Three lower bounds compared for a sum of exponentials

(a) A particle in three dimensions has H = −∇² + V with V = −20e^(−r) + 2e^(−2r) (ħ²/2m = 1). E₀ is its lowest energy. Bound E₀ by a solvable potential, by a factorization and by Temple's inequality.
(b) As in (a), with V = −36e^(−r) + 2e^(−2r).

Bounds are rounded outwards (lower ones down, upper ones up), and energy variances are rounded up. Gaps, percentages and ratios of misses come from the rounded numbers as printed.

(a) The ground state has no node, so work among s states. On u = rψ, with u(0) = 0, H acts as −u″ + Vu. Put z = 1 − e^(−r) ∈ (0, 1), so that z′ = 1 − z and V = −18 + 16z + 2z².

The Hulthén potential V₀ = −3/z has levels eₙ = −(3 + (n + 1)²)²/(2n + 2)² while (n + 1)² < 3, and a continuum from −3. Since
  z(V − V₀ + 23/6) = 3 − 85z/6 + 16z² + 2z³ = 2z(z − 1/2)² + 18(z − 11/27)² + 1/81 ≥ 0
min–max gives E₀ ≥ −4 − 23/6 = −47/6.

For real W(r), integrating ‖u′ + Wu‖² by parts gives H = A†A + U, with A = d/dr + W and U = V + W′ − W² (it is enough to treat u that vanish near r = 0). As A†A ≥ 0, E₀ ≥ inf U, and a number lies under U if the difference can be written with no negative term. With W = a/z + bz, U = −(a² + a)/z² + a/z − 2ab + b − 18 + (16 − b)z + (2 − b²)z², and inf U is largest near a = −0.720 and b = 3.37. For W = 10z/3 − 2/(3z),
  W′ = 2/(3z²) − 2/(3z) + 10/3 − 10z/3 and W² = 4/(9z²) − 40/9 + 100z²/9
  U = 2/(9z²) − 2/(3z) − 92/9 + 38z/3 − 82z²/9
  z²(U + 64/9) = 2/9 − 2z/3 − 28z²/9 + 38z³/3 − 82z⁴/9 = (1 − z)[(z − 1/3)²(41/27 + 82z/9) + (z − 2/9)² + 1/243] ≥ 0
so E₀ ≥ −64/9 > −7.12.

Let E₁ be the bottom of the rest of the spectrum in this sector. The Hulthén potential V₀ = −9/z has levels eₙ = −(9 + (n + 1)²)²/(2n + 2)² while (n + 1)² < 9, and a continuum from −9. Since
  z(V − V₀ − 7) = 9 − 25z + 16z² + 2z³ = 2z(z − 3/4)² + 19(z − 11/16)² + 5/256 ≥ 0
min–max gives E₁ ≥ −169/16 + 7 = −57/16 > −11/3. If E₁ ≥ ρ, then (H − E₀)(H − ρ) ≥ 0, so a state of mean energy η < ρ and variance σ² gives Temple's bounds η − σ²/(ρ − η) ≤ E₀ ≤ η.

For u = (1 + 2z)φ with φ = z e^(−3r/2), (H + 6)u = (23/4 − 65z/2 + 34z² + 4z³)φ. Averaging over the normalized φ², ⟨zⁿ⁺¹⟩/⟨zⁿ⟩ = (n + 3)/(n + 6), so ⟨z⟩ = 1/2, ⟨z²⟩ = 2/7, ⟨z³⟩ = 5/28, ⟨z⁴⟩ = 5/42, ⟨z⁵⟩ = 1/12 and ⟨z⁶⟩ = 2/33. Then
  ‖u‖² = ⟨1 + 4z + 4z²⟩ = 1 + 2 + 8/7 = 29/7
  (u, (H + 6)u) = ⟨23/4 − 21z − 31z² + 72z³ + 8z⁴⟩ = 23/4 − 21/2 − 62/7 + 90/7 + 20/21 = 17/84
  ‖(H + 6)u‖² = ⟨529/16 − 1495z/4 + 5789z²/4 − 2164z³ + 896z⁴ + 272z⁵ + 16z⁶⟩ = 529/16 − 1495/8 + 827/2 − 2705/7 + 320/3 + 68/3 + 32/33 = 13165/3696
so η = −6 + (17/84)/(29/7) = −2071/348 and σ² = (13165/3696)/(29/7) − (17/348)² < 0.858. Thus E₀ ≥ −2071/348 − 0.858/(−11/3 + 2071/348) > −6.33.

So −6.33 ≤ E₀ ≤ −5.95, a gap of 6.2% of the binding energy. Numerically (uncertified) E₀ ≈ −6.101. On the same scale the lower bounds −7.84, −7.12 and −6.33 miss it by 29%, 17% and 3.8%, and the upper by 2.5%. Here Temple's inequality comes 1.019/0.229 ≈ 4.4 times closer than the factorization.

(b) Put z = 1 − e^(−r) ∈ (0, 1), so that z′ = 1 − z and V = −34 + 32z + 2z².

The Hulthén potential V₀ = −5/z has levels eₙ = −(5 + (n + 1)²)²/(2n + 2)² while (n + 1)² < 5, and a continuum from −5. Since
  z(V − V₀ + 42/5) = 5 − 128z/5 + 32z² + 2z³ = 2z(z − 2/5)² + (168/5)(z − 27/70)² + 1/875 ≥ 0
min–max gives E₀ ≥ −9 − 42/5 = −87/5.

With W = a/z + bz + kz², U = −(a² + a)/z² + a/z − 2ab + b − 34 + (−2ak − b + 2k + 32)z + (−b² − 2k + 2)z² − 2bkz³ − k²z⁴, and inf U is largest near a = −0.907, b = 7.36 and k = −3.25. For W = −9/(10z) + 73z/10 − 13z²/4,
  W′ = 9/(10z²) − 9/(10z) + 73/10 − 69z/5 + 13z²/2 and W² = 81/(100z²) − 657/50 + 117z/20 + 5329z²/100 − 949z³/20 + 169z⁴/16
  U = 9/(100z²) − 9/(10z) − 339/25 + 247z/20 − 4479z²/100 + 949z³/20 − 169z⁴/16
  z²(U + 739/50) = 9/100 − 9z/10 + 61z²/50 + 247z³/20 − 4479z⁴/100 + 949z⁵/20 − 169z⁶/16 = (z − 1/5)²[(z − 1/2)²[z(2613/80 − 169z/16) + 13161/1600] + (7287/47360 − 3z/20)] + (3267/370000)(z − 14/33)² ≥ 0
so E₀ ≥ −739/50 = −14.78.

The Hulthén potential V₀ = −11/z has levels eₙ = −(11 + (n + 1)²)²/(2n + 2)² while (n + 1)² < 11, and a continuum from −11. Since
  z(V − V₀ − 25/6) = 11 − 229z/6 + 32z² + 2z³ = 2z(z − 1/2)² + 34(z − 29/51)² + 1/153 ≥ 0
min–max gives E₁ ≥ −225/16 + 25/6 = −475/48 > −10.

For u = (1 + 4z)φ with φ = z e^(−5r/2), (H + 14)u = (−2/z + 127/4 − 129z + 130z² + 8z³)φ. Averaging over the normalized φ², ⟨zⁿ⁺¹⟩/⟨zⁿ⟩ = (n + 3)/(n + 8), so ⟨1/z²⟩ = 21, ⟨1/z⟩ = 7/2, ⟨z⟩ = 3/8, ⟨z²⟩ = 1/6, ⟨z³⟩ = 1/12, ⟨z⁴⟩ = 1/22, ⟨z⁵⟩ = 7/264 and ⟨z⁶⟩ = 7/429. Then
  ‖u‖² = ⟨1 + 8z + 16z²⟩ = 1 + 3 + 8/3 = 20/3
  (u, (H + 14)u) = ⟨−2/z + 95/4 − 2z − 386z² + 528z³ + 32z⁴⟩ = −7 + 95/4 − 3/4 − 193/3 + 44 + 16/11 = −95/33
  ‖(H + 14)u‖² = ⟨4/z² − 127/z + 24385/16 − 17423z/2 + 24864z² − 33032z³ + 14836z⁴ + 2080z⁵ + 64z⁶⟩ = 84 − 889/2 + 24385/16 − 52269/16 + 4144 − 8258/3 + 7418/11 + 1820/33 + 448/429 = 31991/1716
so η = −14 + (−95/33)/(20/3) = −635/44 and σ² = (31991/1716)/(20/3) − (19/44)² < 2.61. Thus E₀ ≥ −635/44 − 2.61/(−10 + 635/44) > −15.03.

So −14.78 ≤ E₀ ≤ −14.43, a gap of 2.4% of the binding energy. Numerically (uncertified) E₀ ≈ −14.526. On the same scale the lower bounds −17.40, −14.78 and −15.03 miss it by 20%, 1.7% and 3.5%, and the upper by 0.66%. Here the factorization comes 0.504/0.254 ≈ 2.0 times closer than Temple's inequality.